Onsager's lower bound for Mo¹⁹⁺

Mo¹⁹⁺ (vanadium-like molybdenum) has 23 electrons and a fixed nucleus, with H = Σᵢ(−½∇ᵢ² − 42/rᵢ) + W (continuum, nonrelativistic, atomic units), where W sums 1/rᵢⱼ over 253 pairs. Bound its lowest energy E by replacing W with a one-electron potential.

Bounds are rounded outwards (lower ones down, upper ones up). Gaps and percentages come from the printed numbers.

The Hartree–Fock determinant [Ar] 3d⁵ ⁶S gives E ≤ −3789.0. Its repulsion, 892.4, is a spherical Hartree energy of 992.5 less X = 100.1 for exchange and self-interaction. Dropping W leaves hydrogenic shells with 2, 8 and 13 electrons, so E ≥ −42²(2/2 + 8/8 + 13/18) = −4802.0.

Smear each electron into a unit cloud ∝ exp(−|x − xᵢ|²/s²). By Newton's theorem two clouds repel by at most 1/rᵢⱼ, and the 23 clouds minus any screening charge σ have positive Coulomb energy, a square that we drop. If σ is a sum of Gaussians with charges q and radii a,

W ≥ Σᵢu(rᵢ) − D,  u(r) = Σq erf(r/√(a² + s²))/r − 1/(√(2π)s),  D = ΣΣqq′/√(π(a² + a′²)).

The electrons are now independent, so E is at least the sum of the 23 lowest levels of −½∇² − 42/r + u, less D. One Gaussian, with q = 20.6, a = 0.2 and s = 0.076, makes u = 20.6 erf(r/√0.045776)/r − 1/(0.076√(2π)) and D = 20.6²/(0.2√(2π)) ≤ 846.48. Sturm counts bound the levels from below, per electron: 1s² −779.92, 2s² −132.94, 2p⁶ −128.94, 3s² −44.11, 3p⁶ −41.32, 3d⁵ −34.76, so E ≥ −3109.30 − 846.48 ≥ −3955.8.

Mean radii run from 0.036 to 0.41, so let each electron take, at each r, the allowed s that makes u largest. Each row refits the parameters (the first four rows start from the later ones), and its gap is measured from −3789.0.

Gaussians in σ | total charge | allowed widths | E ≥ | gap | gap/X | seconds
1 | 20.6 | 0.076 | −3955.8 | 166.8 | 1.67 | 0.7
4 | 22.94 | 0.067 | −3931.7 | 142.7 | 1.43 | 0.7
3 | 23.05 | 0.044, 0.12 | −3895.2 | 106.2 | 1.06 | 0.7
3 | 23 | 0.034, 0.064, 0.14 | −3886.9 | 97.9 | 0.978 | 0.7
1 | 19.3 | all | −3922.2 | 133.2 | 1.33 | 0.4
2 | 22.5 | all | −3880.9 | 91.9 | 0.918 | 0.5
3 | 22.8 | all | −3878.4 | 89.4 | 0.893 | 2
4 | 23 | all | −3878.2 | 89.2 | 0.891 | 2

Of the first row's gap, more Gaussians alone remove 14%, free widths alone 20%, and both 47%.

With the single width 0.067, (q, a) = (0.94, 0.068), (6.8, 0.11), (7.1, 0.3), (8.1, 0.35) gives D ≤ 899.73 and, per electron, the lower bounds 1s² −768.35, 2s² −130.30, 2p⁶ −124.68, 3s² −41.96, 3p⁶ −39.24, 3d⁵ −33.44, so E ≥ −3031.94 − 899.73 ≥ −3931.7.

The last row's (q, a) = (1.6, 0.035), (5.7, 0.1), (7.4, 0.25), (8.3, 0.41) gives D ≤ 947.27 (the unrounded sum of self-energies near 29.2, 130, 87.4, 67.0 and cross terms near 97.1, 52.9, 36.4, 177, 126, 144). At a few radii, with one term for each Gaussian and the smeared electron's self-energy last, adding the terms as rounded:

r | best s | u(r) | screened charge 42 − ru
0.02 | 0.025 | 39 + 62 + 33 + 23 − 16 = 141 | 39.2
0.05 | 0.034 | 27.3 + 56.6 + 32.7 + 22.7 − 11.7 = 127.6 | 35.6
0.1 | 0.050 | 15.7 + 45.3 + 31.1 + 22.2 − 8.0 = 106.3 | 31.4
0.2 | 0.085 | 8.0 + 27.6 + 26.5 + 20.8 − 4.7 = 78.2 | 26.4
0.5 | 0.19 | 3.20 + 11.39 + 14.44 + 14.65 − 2.10 = 41.58 | 21.2
1 | 0.44 | 1.60 + 5.69 + 7.36 + 8.14 − 0.91 = 21.88 | 20.1

Its lowest levels, beside those of the bare nucleus:

subshell | electrons | −42²/2n² | level ≥ | running sum
1s | 2 | −882 | −748.36 | −1496.72
2s | 2 | −221 | −127.27 | −1751.26
2p | 6 | −221 | −120.26 | −2472.82
3s | 2 | −98.0 | −39.50 | −2551.82
3p | 6 | −98.0 | −36.73 | −2772.20
3d | 5 | −98.0 | −31.73 | −2930.85

So E ≥ −2930.85 − 947.27 ≥ −3878.2, and the gap of 89.2 is 2.4% of the upper bound's size and 10% of the repulsion. Deleting each Gaussian in turn, without refitting, costs 28, 148, 96 and 70.

Evaluating each step in the determinant splits the gap (uncertified):

source | first row | last row
smearing | 84.6 | 39.9
square: clouds about their mean | 57.3 | 48.2
square: that mean minus σ | 20.0 | 0.2
the rest: orbital relaxation, mesh and rounding | 4.9 | 0.9

The hole energy, u minus the potential of σ, stands in for exchange. Per electron:

orbital | ⟨r⟩ | s there | exchange | hole energy | ratio
1s | 0.036 | 0.029 | −14.4 | −21.7 | 1.5
2s | 0.16 | 0.071 | −5.38 | −9.48 | 1.8
2p | 0.14 | 0.064 | −5.28 | −10.6 | 2.0
3s | 0.41 | 0.16 | −2.35 | −4.33 | 1.8
3p | 0.40 | 0.15 | −2.15 | −4.49 | 2.1
3d | 0.37 | 0.14 | −2.27 | −4.63 | 2.0

Summed over the determinant's electrons, hole energies overshoot exchange by 15, 40 and 30 in shells n = 1, 2 and 3. The gap is 2.9 times the 3d orbital's binding energy, 30.8.